When does the finite-range well (1 − r)²/r^(3/2) first bind in four dimensions, ℓ = 0? Pointwise and averaged bounds

Take H = −∇² − g v(r) (ħ = 1, mass ½) in the continuum in four dimensions, with v(r) = (1 − r)²/r^(3/2) for r < 1 and v = 0 beyond. Bound states with ℓ = 0 appear at g = g₁, g₂, …. Write the radial function at zero energy as f, and bound g₁ by iterating from f₀ = 1. Compare the start 1 − 2r/3, and the case of ℓ = 1.

Bounds are rounded outwards (lower ones down, upper ones up), and Temple's parameter ρ is rounded down. Errors and gaps come from the printed numbers.

Let h = Gf be the bounded solution of −h″ − 3h′/r = v f on r ≤ 1 with h′(1) = −2h(1), which joins on to the radial function 1/r² outside. G has a positive kernel and eigenvalues 1/gⱼ, so g₁ lies between the extremes of f/Gf for any positive f (Collatz–Wielandt). Put fₙ₊₁ = Gfₙ.

v f₀ = 1/r^(3/2) − 2/√r + √r
f₁ = 8/15 − 4√r/5 + 8r^(3/2)/21 − 4r^(5/2)/45
f₀/f₁ has its minimum 1/(8/15) = 15/8 = 1.875 at r = 0, and has its maximum 1/(8/315) = 315/8 = 39.375 at r = 1.
v f₁ = 8/(15r^(3/2)) − 4/(5r) − 16/(15√r) + 208/105 + 8√r/15 − 104r/63 + 176r²/315 − 4r³/45
f₂ = 782/4725 − 32√r/75 + 4r/15 + 64r^(3/2)/315 − 26r²/105 − 32r^(5/2)/675 + 104r³/945 − 22r⁴/945 + 4r⁵/1575
f₁/f₂ has its minimum (8/15)/(782/4725) = 1260/391 ≈ 3.2225 at r = 0, and has its maximum (8/315)/(2/675) = 60/7 ≈ 8.5714 at r = 1.
v f₂ = 782/(4725r^(3/2)) − 32/(75r) − 304/(4725√r) + 1664/1575 − 2908√r/4725 − 832r/945 + 824r^(3/2)/945 + 1408r²/4725 − 464r^(5/2)/945 − 32r³/675 + 752r^(7/2)/4725 − 134r^(9/2)/4725 + 4r^(11/2)/1575
f₃ = 8512736/212837625 − 3128√r/23625 + 32r/225 + 1216r^(3/2)/99225 − 208r²/1575 + 11632r^(5/2)/212625 + 832r³/14175 − 3296r^(7/2)/72765 − 176r⁴/14175 + 1856r^(9/2)/110565 + 32r⁵/23625 − 3008r^(11/2)/779625 + 536r^(13/2)/1044225 − 16r^(15/2)/448875
f₂/f₃ has its minimum (782/4725)/(8512736/212837625) = 17612595/4256368 ≈ 4.1379 at r = 0, and has its maximum (2/675)/(31428832/68746552875) ≈ 6.4811 at r = 1. Then f₄ is found in the same way, but not written out.

G is symmetric, so aᵢ₊ⱼ = ∫₀¹ r³ v fᵢ fⱼ dr depends only on i + j, and each aₖ/aₖ₊₁ is a Rayleigh quotient above g₁.
a₀ = 2/5 − 4/7 + 2/9 = 16/315 ≈ 0.05079365
a₁ = 16/75 − 4/15 − 32/105 + 52/105 + 16/135 − 104/315 + 88/945 − 4/315 = 4/675 ≈ 0.005925926, a₀/a₁ = 60/7 ≈ 8.571429
a₂ ≈ 0.00091433914, a₁/a₂ ≈ 6.481103
a₃ ≈ 0.00015485839, a₂/a₃ ≈ 5.904356
a₄ ≈ 0.000027226394, a₃/a₄ ≈ 5.687804

Temple's inequality needs a number ρ ≤ g₂. Here Tr G = ∫₀¹ r v dr/2 = 8/15 ≈ 0.53333, so g₁ ≤ a₁/a₂ ≤ 6.482 gives g₂ ≥ 1/(8/15 − 1/6.482) ≥ 2.63, which is no use, being below g₁. Likewise Tr G² = 44/945 ≈ 0.046561 gives g₂ ≥ 6.62. Likewise Tr G³ = 97744/14189175 ≈ 0.0068886 gives g₂ ≥ 6.77. With ρ = 6.77, g₁ ≥ (ρaₖ₊₁ − aₖ)/(ρaₖ₊₂ − aₖ₊₁) if the numerator is positive, and k = 2 gives about 0.000134052/0.0000294643. The row for fₙ gives the extremes of fₙ₋₁/fₙ, and then Temple's lower and Rayleigh's upper bound from the unrounded moments up to a₂ₙ, each pair with its relative gap.

iterate | least ratio | greatest | gap/g₁ | Temple | Rayleigh | gap/g₁
f₁ | 1.87 | 39.4 | 680% | none | 6.49 | open
f₂ | 3.22 | 8.58 | 97% | 4.54 | 5.69 | 21%
f₃ | 4.13 | 6.49 | 43% | 5.36 | 5.554 | 3.5%
f₄ | 4.72 | 5.91 | 22% | 5.483 | 5.5247 | 0.76%

A validated node count gives 5.51582 < g₁ < 5.51583, and g₂ ≈ 11.22. Measured from the middle of that interval, the last step divided the least ratio's error by 1.7 and Rayleigh's by 4.3. Knowing g₂ ≥ 11.2 would raise Temple's bound at f₂ to 5.464, and cut its error from 18% to 0.94%.

Starting instead from f₀ = 1 − 2r/3:
v f₀ = 1/r^(3/2) − 8/(3√r) + 7√r/3 − 2r^(3/2)/3
f₁ = 152/315 − 4√r/5 + 32r^(3/2)/63 − 28r^(5/2)/135 + 8r^(7/2)/231
f₀/f₁ has its minimum 1/(152/315) = 315/152 ≈ 2.0724 at r = 0, and has its maximum (1/3)/(184/10395) = 3465/184 ≈ 18.832 at r = 1.
v f₁ = 152/(315r^(3/2)) − 4/(5r) − 304/(315√r) + 664/315 + 152√r/315 − 1912r/945 + 9952r²/10395 − 2876r³/10395 + 8r⁴/231
f₂ = 22144/155925 − 608√r/1575 + 4r/15 + 1216r^(3/2)/6615 − 83r²/315 − 608r^(5/2)/14175 + 1912r³/14175 − 1244r⁴/31185 + 2876r⁵/363825 − r⁶/1386
f₁/f₂ has its minimum (152/315)/(22144/155925) = 9405/2768 ≈ 3.3978 at r = 0, and has its maximum (184/10395)/(991/436590) = 7728/991 ≈ 7.7982 at r = 1.
a₀ = 2/5 − 20/21 + 74/81 − 40/99 + 8/117 = 10352/405405 ≈ 0.02553496
a₁ = 11486/3274425 ≈ 0.003507791, a₀/a₁ = 543480/74659 ≈ 7.279497
a₂ ≈ 0.0005689075, a₁/a₂ ≈ 6.165838
So a₁/a₂ gives g₁ ≤ 6.17, an error of 12% instead of 18%, and f₁/f₂ lies between 3.39 and 7.80, a gap of 80% instead of 97%.

For ℓ = 1, the radial function is r f, −h″ − 5h′/r = v f with h′(1) = −4h(1), and aᵢ₊ⱼ = ∫₀¹ r⁵ v fᵢ fⱼ dr. From f₀ = 1:
v f₀ = 1/r^(3/2) − 2/√r + √r
f₁ = 4/15 − 4√r/9 + 8r^(3/2)/33 − 4r^(5/2)/65
f₀/f₁ has its minimum 1/(4/15) = 15/4 = 3.75 at r = 0, and has its maximum 1/(4/1287) = 1287/4 = 321.75 at r = 1.
v f₁ = 4/(15r^(3/2)) − 4/(9r) − 8/(15√r) + 112/99 + 4√r/15 − 6376r/6435 + 784r²/2145 − 4r³/65
f₂ = 3727/96525 − 16√r/135 + 4r/45 + 32r^(3/2)/495 − 28r²/297 − 16r^(5/2)/975 + 6376r³/135135 − 49r⁴/4290 + 4r⁵/2925
f₁/f₂ has its minimum (4/15)/(3727/96525) = 25740/3727 ≈ 6.9064 at r = 0, and has its maximum (4/1287)/(19/270270) = 840/19 ≈ 44.211 at r = 1.
a₀ = 2/9 − 4/11 + 2/13 = 16/1287 ≈ 0.01243201
a₁ = 8/135 − 4/45 − 16/165 + 56/297 + 8/195 − 6376/45045 + 98/2145 − 4/585 = 38/135135 ≈ 0.0002812003, a₀/a₁ = 840/19 ≈ 44.21053
a₂ ≈ 0.000010223028, a₁/a₂ ≈ 27.50655
a₃ ≈ 4.5209415×10⁻⁷, a₂/a₃ ≈ 22.61261
a₄ ≈ 2.2028721×10⁻⁸, a₃/a₄ ≈ 20.52294
Tr G³ = 505042/2029052025 ≈ 0.00024891 and g₁ ≤ a₁/a₂ ≤ 27.51 allow ρ = 17. That is too low for Temple's inequality at f₂, so the least value of f₁/f₂ and the quotient a₃/a₄ leave 6.9 ≤ g₁ ≤ 20.6.